The ground-state spin of Cr₅Cu₄Ni₂ as an 11-site fragment of the face-centred cubic lattice

Sites 1, 2, 7, 8 are Cu²⁺ (s = 1/2); sites 3, 4, 5, 9, 10 are Cr³⁺ (s = 3/2); sites 6, 11 are Ni²⁺ (s = 1). H = Σ J Sᵢ·Sⱼ over 20 bonds (model values, cm⁻¹):
J = 40 on 2–6, 8–11
J = 20 on 1–2, 2–3, 2–4, 2–5, 3–4, 3–5, 3–8, 3–9, 3–10, 4–9, 5–10, 7–8, 8–9, 8–10
J = 12 on 4–6, 5–6, 9–11, 10–11
Without diagonalizing, which total spin from 1/2 to 23/2 has the least energy E(S)? M is the total Sᶻ.

Bounds are rounded outwards (lower ones down, upper ones up) unless marked “about”. Differences and the percentage come from the printed bounds.

Lieb–Mattis fails on the loop 2–3–4–2, with its 3 antiferromagnetic bonds. A best collinear state turns 2, 6, 8, 9, 10 down and frustrates 2–6, 3–4, 3–5, 8–9, 8–10, for an energy −482 + 2×140 = −202 and |M| = 3/2.

S(A) sums the spins on the sites A, and a ⊗ b → c gives the sizes of two spins and of their sum. In a coupled state Sᵢ acts as gᵢS(A) (projection theorem), with g = 1 at first. Joining A to B adds the energy K times the product S(A)·S(B), where K = Σ J gᵢgⱼ over the bonds between them:
  Align S(2,9,10) to 7/2: g = 1/7 for s = 1/2 and 3/7 for s = 3/2.
  Align S(3,11) to 5/2: g = 2/5 for s = 1 and 3/5 for s = 3/2.
  Align S(4,5) to 3: g = 1/2.
  S(4,5) with S₆, 3 ⊗ 1 → 2: product (6 − 12 − 2)/2 = −4, K = 2×12×(1/2) = 12, energy −48; g scales by (12 − 4)/6 = 4/3 and −1/3.
  S(4,5,6) with S₈, 2 ⊗ 1/2 → 5/2: product (8.75 − 6 − 0.75)/2 = 1, K = 0, energy 0; g scales by (6 + 1)/8.75 = 4/5 and 1/5.
  S(3,11) with S(4,5,6,8), 5/2 ⊗ 5/2 → 3: product (12 − 8.75 − 8.75)/2 = −2.75, K = 2×20×(8/15)×(3/5) + 20×(1/5)×(3/5) + 40×(1/5)×(2/5) = 18.4, energy −50.6; g scales by 1/2 and 1/2.
  S₁ with S(2,9,10), 1/2 ⊗ 7/2 → 3: product (12 − 0.75 − 15.75)/2 = −2.25, K = 20×(1/7) = 20/7, energy −45/7; g scales by (0.75 − 2.25)/12 = −1/8 and 9/8.
  S(1,2,9,10) with S(3,4,5,6,8,11), 3 ⊗ 3 → 0: product (0 − 12 − 12)/2 = −12, K = 2379/140, energy −7137/35.
So min E ≤ −48 − 50.6 − 45/7 − 7137/35 = −10813/35, with S = 1/2 carried by S₇. A matrix-product state certifies E(1/2) ≤ −340.63. Any sector with a lower bound above that is out.

Split H − 56M into solvable pieces, whose minima add up to a lower bound. M′ is a piece's own M:
  2 S₄·S₉ − 4M′ is least at 3/2 ⊗ 3/2 → 1: 2×(−2.75) − 4×1 = −9.5; likewise S₅·S₁₀
  4 S₂·S(1,6) − 8M′ is least at 1/2 ⊗ 3/2 → 1: 4×(−1.25) − 8×1 = −13; likewise S₈·S(7,11)
  8 S₂·S(1,3,6) is least at 1/2 ⊗ 3 → 5/2: 8×(−2) = −16; likewise S₈·S(3,7,11)
  4 S₂·S(1,3,4,5) is least at 1/2 ⊗ 5 → 9/2: 4×(−3) = −12; likewise S₈·S(3,7,9,10)
  2 S₂·S(1,3,4,6) is least at 1/2 ⊗ 9/2 → 4: 2×(−2.75) = −5.5; likewise S₂·S(1,3,5,6), S₈·S(3,7,9,11) and S₈·S(3,7,10,11)
  S(2,3,4)² is least at spin 1/2: 0.75; likewise S(2,3,5)², S(3,8,9)² and S(3,8,10)²
  6 S(2,4,6)² − 24M′ is least at spin 1: 6×2 − 24×1 = −12; likewise S(2,5,6)², S(8,9,11)² and S(8,10,11)²
  9 S(3,4,9)² − 28M′ is least at spin 3/2: 9×3.75 − 28×(3/2) = −8.25; likewise S(3,5,10)²
Bonds in several pieces get their full J: 8 + 2×4 + 2×2 = 20 on 1–2; 8 + 4 + 4×2 = 20 on 2–3; 12 + 4 + 2×2 = 20 on 2–4; 2×12 + 8 + 4 + 2×2 = 40 on 2–6; 18 + 2 = 20 on 3–4, 4–9 (and bonds equivalent by symmetry). The pieces' fields total 8 on 1, 7; 2×24 + 8 = 56 on 2, 6, 8, 11; 2×28 = 56 on 3; 28 + 24 + 4 = 56 on 4, 5, 9, 10. The field missing on single spins costs at most 2×48×(1/2) = 48. Subtract the squares' s(s+1) terms, 391.5. The sum is −2×9.5 − 2×13 − 2×16 − 2×12 − 4×5.5 + 4×0.75 − 4×12 − 2×8.25 − 48 − 391.5 = −624, so at M = S, E(S) ≥ −624 + 56S. That reaches −340.63 at S ≈ 5.06, and excludes S ≥ 11/2.

A moment bound minimizes ⟨H⟩ requiring only ⟨O†O⟩ ≥ 0 for spin polynomials O of a given degree (at degree 3, scalars and vectors on connected sites), and that S² acts as S(S+1) in the moments used. Optimality adds two facts about a sector's lowest state: ⟨[H, Sᵢ·Sⱼ×Sₖ]⟩ = 0, and ⟨[O, [H, O]]⟩ ≥ 0 for O = Σ c Sᵢ·Sⱼ. Certified bounds on E(S) (costs are for S = 1/2), with a dash where one wasn't run:
S | multiplets | degree 1 (22 moments, <0.1 s) ≥ | degree 2 (424, 0.2 s) ≥ | + optimality (424, 0.6 s) ≥ | + degree 3 (2122, 5 s) ≥ | trial ≤
1/2 | 1972 | −480.86 | −351.09 | −348.40 | −342.60 | −340.63
3/2 | 3390 | −479.42 | −347.23 | −344.34 | −338.37 | −335.79
5/2 | 3940 | −467.21 | −333.43 | – | – | –
7/2 | 3653 | −446.11 | −310.18 | – | – | –
9/2 | 2830 | −417.24 | −277.20 | – | – | –
The spins not listed are already excluded.

Degree 1 removes none; degree 2 removes S = 5/2, 7/2 and 9/2; optimality removes none; degree 3 removes S = 3/2. E(1/2) is enclosed to 1.97 cm⁻¹ (0.58% of 340.63). So the ground state has S = 1/2, and not the collinear 3/2. The lowest level of another spin lies between −338.37 + 340.63 = 2.26 and −335.79 + 342.6 = 6.81 cm⁻¹ higher. In H − hM, no higher spin crosses before h = 2.26 cm⁻¹, about 2.4 T at g = 2 (0.9337 cm⁻¹ per tesla).

Uncertified, symmetrized ⟨Sᵢ·Sⱼ⟩ at S = 1/2 in the last relaxation (trial state in brackets), for one bond of each symmetry class: −0.39 (−0.39) on 1–2, −0.66 (−0.67) on 2–3, −0.03 (−0.03) on 2–4, −0.46 (−0.45) on 2–6, −1.31 (−1.30) on 3–4, −1.56 (−1.58) on 4–6, −2.04 (−1.99) on 4–9.